XY wheel of seven spins with a mode that stretches one bond and shortens another

With Pauli matrices X, Y, Z, and no cut-off on the quanta, whose energy is the unit,
H = h + a†a + gV(a + a†), g = 0.6,
h = X₁X₂ + Y₁Y₂ + X₁X₃ + Y₁Y₃ + X₁X₄ + Y₁Y₄ + X₁X₅ + Y₁Y₅ + X₁X₆ + Y₁Y₆ + X₁X₇ + Y₁Y₇ + X₂X₃ + Y₂Y₃ + X₂X₇ + Y₂Y₇ + X₃X₄ + Y₃Y₄ + X₄X₅ + Y₄Y₅ + X₅X₆ + Y₅Y₆ + X₆X₇ + Y₆Y₇,
V = −X₄X₅ − Y₄Y₅ + X₆X₇ + Y₆Y₇.
Enclose the lowest energy E.

Bounds are rounded outwards (lower ones down, upper ones up). Gaps come from the printed numbers.

h has the lowest level −8.543. With |A|² = A†A, dropping |a + gV|² leaves h − 0.36V² ≥ −11.095, where
V² = 4 − 2(Z₄Z₅ + Z₆Z₇) − 2(X₄X₅X₆X₇ + X₄X₅Y₆Y₇ + Y₄Y₅X₆X₇ + Y₄Y₅Y₆Y₇).
The bound ignores the commutators
C = [h, V] = −2i(X₁Y₄Z₅ + X₁Z₄Y₅ − Y₁X₄Z₅ − Y₁Z₄X₅ − X₁Y₆Z₇ − X₁Z₆Y₇ + Y₁X₆Z₇ + Y₁Z₆X₇ − X₂Y₆Z₇ + Y₂X₆Z₇ + X₃Z₄Y₅ − Y₃Z₄X₅ − X₄Z₅Y₆ + Y₄Z₅X₆ − X₅Z₆Y₇ + Y₅Z₆X₇),
D = [V, C] = −4(X₁X₄ + Y₁Y₄ + X₁X₅ + Y₁Y₅ + X₁X₆ + Y₁Y₆ + X₁X₇ + Y₁Y₇ + X₂X₇ + Y₂Y₇ + X₃X₄ + Y₃Y₄) − 8(X₅X₆ + Y₅Y₆) − 8(X₄Z₅Z₆X₇ + Y₄Z₅Z₆Y₇),
C†C = 64 + 8(X₁X₂ + Y₁Y₂ + X₁X₃ + Y₁Y₃ − Z₁Z₄ + X₁X₅ + Y₁Y₅ − Z₁Z₅ + X₁X₆ + Y₁Y₆ − Z₁Z₆ − Z₁Z₇ − Z₂Z₆ − Z₃Z₅ + X₄X₅ + Y₄Y₅ − Z₄Z₆ − Z₅Z₇ + X₆X₇ + Y₆Y₇) + 8(X₁X₂X₆X₇ + X₁Y₂Y₆X₇ + Y₁X₂X₆Y₇ + Y₁Y₂Y₆Y₇ + X₁X₃X₄X₅ + X₁Y₃X₄Y₅ + Y₁X₃Y₄X₅ + Y₁Y₃Y₄Y₅ + X₁X₄X₅X₆ + X₁Y₄X₅Y₆ + Y₁X₄Y₅X₆ + Y₁Y₄Y₅Y₆ + X₁X₄Z₅Z₇ + Y₁Y₄Z₅Z₇ + X₁Z₄Z₆X₇ + Y₁Z₄Z₆Y₇ + X₁X₅X₆X₇ + X₁Y₅X₆Y₇ + Y₁X₅Y₆X₇ + Y₁Y₅Y₆Y₇ + X₂X₄Z₅Z₇ + Y₂Y₄Z₅Z₇ + X₂X₅X₆X₇ + X₂Y₅X₆Y₇ + Y₂X₅Y₆X₇ + Y₂Y₅Y₆Y₇ + X₃X₄X₅X₆ + X₃Y₄X₅Y₆ + Y₃X₄Y₅X₆ + Y₃Y₄Y₅Y₆ + X₃Z₄Z₆X₇ + Y₃Z₄Z₆Y₇ − X₄X₅X₆X₇ − X₄Y₅X₆Y₇ − X₄Z₅X₆Z₇ − X₄Z₅Z₆X₇ − Y₄X₅Y₆X₇ − Y₄Y₅Y₆Y₇ − Y₄Z₅Y₆Z₇ − Y₄Z₅Z₆Y₇ − Z₄X₅X₆Z₇ − Z₄X₅Z₆X₇ − Z₄Y₅Y₆Z₇ − Z₄Y₅Z₆Y₇) − 8(X₁X₂Y₄Z₅Y₆Z₇ + X₁X₂Z₄Y₅Y₆Z₇ − X₁Y₂Y₄Z₅X₆Z₇ − X₁Y₂Z₄Y₅X₆Z₇ − Y₁X₂X₄Z₅Y₆Z₇ − Y₁X₂Z₄X₅Y₆Z₇ + Y₁Y₂X₄Z₅X₆Z₇ + Y₁Y₂Z₄X₅X₆Z₇ + X₁X₃Z₄Y₅Y₆Z₇ + X₁X₃Z₄Y₅Z₆Y₇ − X₁Y₃Z₄X₅Y₆Z₇ − X₁Y₃Z₄X₅Z₆Y₇ − Y₁X₃Z₄Y₅X₆Z₇ − Y₁X₃Z₄Y₅Z₆X₇ + Y₁Y₃Z₄X₅X₆Z₇ + Y₁Y₃Z₄X₅Z₆X₇ + X₂X₃Z₄Y₅Y₆Z₇ − X₂Y₃Z₄X₅Y₆Z₇ − Y₂X₃Z₄Y₅X₆Z₇ + Y₂Y₃Z₄X₅X₆Z₇).

Eigenstates have ⟨[H, Va]⟩ = ⟨(C − V)a − gV²⟩ = 0. Adding cg times this and its adjoint turns the square into |a + g(1 − c)V − gcC|², and leaves h − g²[(1 + c²)V² − c(1 − c)D + c²C†C]. Its lowest level, a lower bound on E for any c, is at least −10.838 at c = 0.03, −10.703 at 0.05, −10.494 at 0.1, −10.675 at 0.15 and −11.422 at 0.2 (near the best of eleven values tried, 50 ms in all). For c = 0.1 the operator is
h − 0.3636V² + 0.0324D − 0.0036C†C.

The adiabatic bound works with the coordinate q = (a + a†)/2 instead. The zero-point energy of an oscillator of frequency κ gives a†a ≥ (1 − κ²)q² − (1 − κ)/2, and what is left can be minimized at each q. The lowest level of h + 1.2qV is concave in q, so it lies above its chords, and its slope is at most 4.8 in size. At q = 0, ±0.4, …, ±2.8 it is at least −8.543, −8.943, −9.93, −11.209, −12.644, −14.182, −15.795, −17.465. With κ = 0.05 the worst piece is −6.492 − 3.845q + 0.9975q² − 0.475, at q ≈ 1.927, so E ≥ −10.673. A finer and wider grid gives −10.668 at κ = 0.05, and a coherent state at q = 2 gives E ≤ −10.181.

Ritz gives −8.996 with 1 quantum, −9.298 with 2, −9.783 with 4, −10.185 with 8 and −10.243060 with 16. From below, E ≥ x if every 128×128 pivot Fₙ = h + n − x − (n + 1)g²VFₙ₊₁⁻¹V is positive, where a completed square shows Fₙ ≥ n/2 for large n. With that and Ritz at 37 quanta, E is in [−10.2430888, −10.2430887] (0.6 s). Relative to the shift from h's level (≈ 1.70) the gaps are 50% (square), 15% (commutator) and 25% (adiabatic).

uncertified means | h | V² | D | C†C
lowest level at c = 0 | −7.52 | 9.94 | 26.90 | 50.33
at c = 0.1 | −7.18 | 10.69 | 23.24 | 49.95
Ritz state, with ⟨a†a⟩ ≈ 3.7 | −6.39 | 11.60 | 18.19 | 81.60

As g varies, with the lower bounds on the left:
g | square | commutator (c) | adiabatic (κ) | E | coherent state
0.15 | −8.645 | −8.600 (0.15) | −8.593 (0.9) | [−8.573, −8.572] | −8.542
0.3 | −8.991 | −8.802 (0.15) | −8.745 (0.6) | [−8.682, −8.681] | −8.542
0.45 | −9.724 | −9.281 (0.15) | −9.248 (0.2) | [−9.005, −9.004] | −8.792
0.6 | −11.095 | −10.494 (0.1) | −10.668 (0.05) | [−10.244, −10.243] | −10.181
0.9 | −16.664 | −16.240 (0.05) | −16.631 (0) | [−16.151, −16.150] | −16.126
1.2 | −26.011 | −25.780 (0.03) | −26.208 (0) | [−25.715, −25.714] | −25.706